The mixture A₂₀B₂ in a one-dimensional trap, with contact forces

20 bosons A of mass 4 and two bosons B of mass 1 move in ℝ, each with p²/2m + ½mx² (ħ = ω = 1). A pair at distance r has V = −0.1δ(r) for AA, V = 0.2δ(r) for AB and V = 0.1δ(r) for BB. E is the ground-state energy.

Bounds, including those on the pairs' levels, are rounded outwards (lower ones down, upper ones up). The gap and percentages come from the printed numbers.

The total mass is 80 + 2 = 82. Post's identity makes H − 1/2 a sum of pair terms ½wp² + ½kr² + V, with k = mm′/82 and w = (m + m′)²/(82mm′). For gδ(r) the lowest level is η√(wk), where 2Γ(¾ − η/2)/Γ(¼ − η/2) = −γ and γ = g/(w³k)^¼.
pair | number | k | w | √(wk) | γ | η | level ≥
AA | 190 | 8/41 | 2/41 | 0.09756 | −1.44957 | −0.9535 | −0.0931
AB | 40 | 2/41 | 25/328 | 0.06098 | 2.9337 | 1.1834 | 0.0721
BB | 1 | 1/82 | 2/41 | 0.02439 | 2.8991 | 1.1806 | 0.0287
So E ≥ 0.5 − 190 × 0.0931 + 40 × 0.0721 + 0.0287 = −14.2763.

The internal kinetic energy of A₂₀ and B₂ can be reshared, since any normalized mix of pᵢ − P/N, pⱼ − P′/N′ and two species' relative momentum is conjugate to r, with P and P′ their total momenta. A share s from N bosons of total mass M gives like pairs w = 4s/M, and n unlike pairs √w = Σ√(s(N − 1)²/Mn) + √((M + M′)²/82MM′n). A gives 0.996 (was 40/41) to AA and 0.004 (was 1/41) to AB; B gives 0.978 (was 40/41) to AB and 0.022 (was 1/41) to BB (40 ms to optimize).
pair | w, rounded down | √(wk) | γ | η | level ≥
AA | 0.996 × 1/20 ≥ 0.049800 | 0.09858 | −1.4273 | −0.9192 | −0.0907
AB | [√(0.004 × 361/3200) + √(0.978 × 1/80) + √(41/3200)]² ≥ 0.060025 | 0.05411 | 3.509 | 1.2251 | 0.0662
BB | 0.022 × 2 ≥ 0.044000 | 0.02316 | 3.132 | 1.1991 | 0.0277
Now E ≥ 0.5 − 190 × 0.0907 + 40 × 0.0662 + 0.0277 = −14.0573.

From above take exp(−½Σar²), with a = 0.63 for AA, 0.017 for AB and 0.0079 for BB. A pair has ⟨r²⟩ = (1/2)R and ⟨δ⟩ = 1/√(πR), where R is its resistance in a network of conductances a. Modes within A have stiffness 20 × 0.63 + 2 × 0.017 = 12.634 and within B have stiffness 20 × 0.017 + 2 × 0.0079 = 0.3558. Energies are rounded up.
pair | R | (1/4)a(1/m + 1/m′) | (1/4)kR | ⟨V⟩ | all such pairs
AA | 2/12.634 ≈ 0.1583 | 0.0788 | 0.0078 | −0.1418 | −10.4880
AB | (19/20)/12.634 + (1/2)/0.3558 + 1/0.6800 ≈ 2.951 | 0.0054 | 0.0360 | 0.0657 | 4.2840
BB | 2/0.3558 ≈ 5.621 | 0.0040 | 0.0172 | 0.0238 | 0.0450
With the centre of mass, E ≤ −5.6590.

So −14.0573 ≤ E ≤ −5.6590. The gap 8.3983 is 28% of the trial state's Σ|⟨V⟩| = 29.6, and resharing closed 3% of Post's. Gaussians of the unrounded widths overshoot the reshared levels by totals of 6.7159 for AA, 1.6234 for AB and 0.0152 for BB, leaving 0.0438 for the trial state's extra kinetic energy and rounding. Attraction wins, as E is below the free 11. Without the trap this state has internal energy −9.098 or less, so some of the atoms bind by themselves.

Changing only AB gives:
V for AB | A's share to AB | Post | reshared | upper
−0.2δ(r) | 0.093 | −27.589 | −26.187 | −16.004
0.1δ(r) | 0.002 | −14.729 | −14.417 | −7.099
0.4δ(r) | 0.006 | −13.937 | −13.774 | −3.362